Zero-energy scattering off a soft barrier

(a) In three dimensions H = −∇² + V (ħ²/2m = 1), with V = 12 − 12r² for r < 1 and V = 0 beyond. The regular zero-energy solution with ℓ = 0 has the radial part 1 − a/r outside. Enclose a.
(b) The regular zero-energy solution with ℓ = 1 has the radial part r(1 − a/r³) outside. The rest is as in (a).

Bounds are rounded outwards (lower ones down, upper ones up). Gaps and percentages come from the rounded numbers as printed.

(a) Write that part as f. Then f + Kf = 1, where K takes each rⁿ in Vf to (n + 3 − rⁿ⁺²)/((n + 2)(n + 3)). K is positive for the product (f, g) = ∫Vfg r²dr, and a = (1, (1 + K)⁻¹1). The Born terms are mₖ = (1, Kᵏ1).

m₀ = (1, 1) = 4 − 12/5 = 8/5. As K ≥ 0, a ≤ 8/5 = 1.6.

K1 = 3 − 2r² + 3r⁴/5, so m₁ = (1, K1) = 12 − 12 + 156/35 − 4/5 = 128/35. Schwinger's a ≥ 2(1, g) − (g, (1 + K)g) with constant g gives a ≥ m₀²/(m₀ + m₁) = (8/5)²/(184/35) = 56/115 > 0.4869.

m₂ = (K1, K1) = 36 − 252/5 + 168/5 − 40/3 + 828/275 − 108/325 = 91648/10725. The same step on m₀ − a = (1, K(1 + K)⁻¹1) gives a ≤ m₀ − m₁²/(m₁ + m₂) = 8/5 − (128/35)²/(916096/75075) < 0.5040.

So 0.4869 ≤ a ≤ 0.5040, a gap of 3.4% of a itself. Numerically (uncertified) a ≈ 0.50059. On the same scale the lower bound misses it by 2.7%, and the upper bounds 1.6000 and 0.5040 by 220% and 0.68%. The partial sums of the Born series Σ(−1)ᵏmₖ are 1.60, −2.06 and 6.49, and it diverges, since its terms have begun to grow.

(b) Write that part as rf. Then f + Kf = 1, where K takes each rⁿ in Vf to ((n + 5)/3 − rⁿ⁺²)/((n + 2)(n + 5)). K is positive for the product (f, g) = (1/3)∫Vfg r⁴dr, and a = (1, (1 + K)⁻¹1).

m₀ = (1, 1) = 4/5 − 4/7 = 8/35. As K ≥ 0, a ≤ 8/35 < 0.22858.

K1 = 1 − 6r²/5 + 3r⁴/7, so m₁ = (1, K1) = 4/5 − 44/35 + 76/105 − 12/77 = 128/1155. Schwinger's a ≥ 2(1, g) − (g, (1 + K)g) with constant g gives a ≥ m₀²/(m₀ + m₁) = (8/35)²/(56/165) = 264/1715 > 0.15393.

m₂ = (K1, K1) = 4/5 − 68/35 + 1096/525 − 2328/1925 + 1188/3185 − 12/245 = 31232/525525. The same step on m₀ − a = (1, K(1 + K)⁻¹1) gives a ≤ m₀ − m₁²/(m₁ + m₂) = 8/35 − (128/1155)²/(29824/175175) < 0.15644.

So 0.15393 ≤ a ≤ 0.15644, a gap of 1.6% of a itself. Numerically (uncertified) a ≈ 0.156161. On the same scale the lower bound misses it by 1.4%, and the upper bounds 0.22858 and 0.15644 by 46% and 0.18%. The partial sums of the Born series Σ(−1)ᵏmₖ are 0.229, 0.118 and 0.177.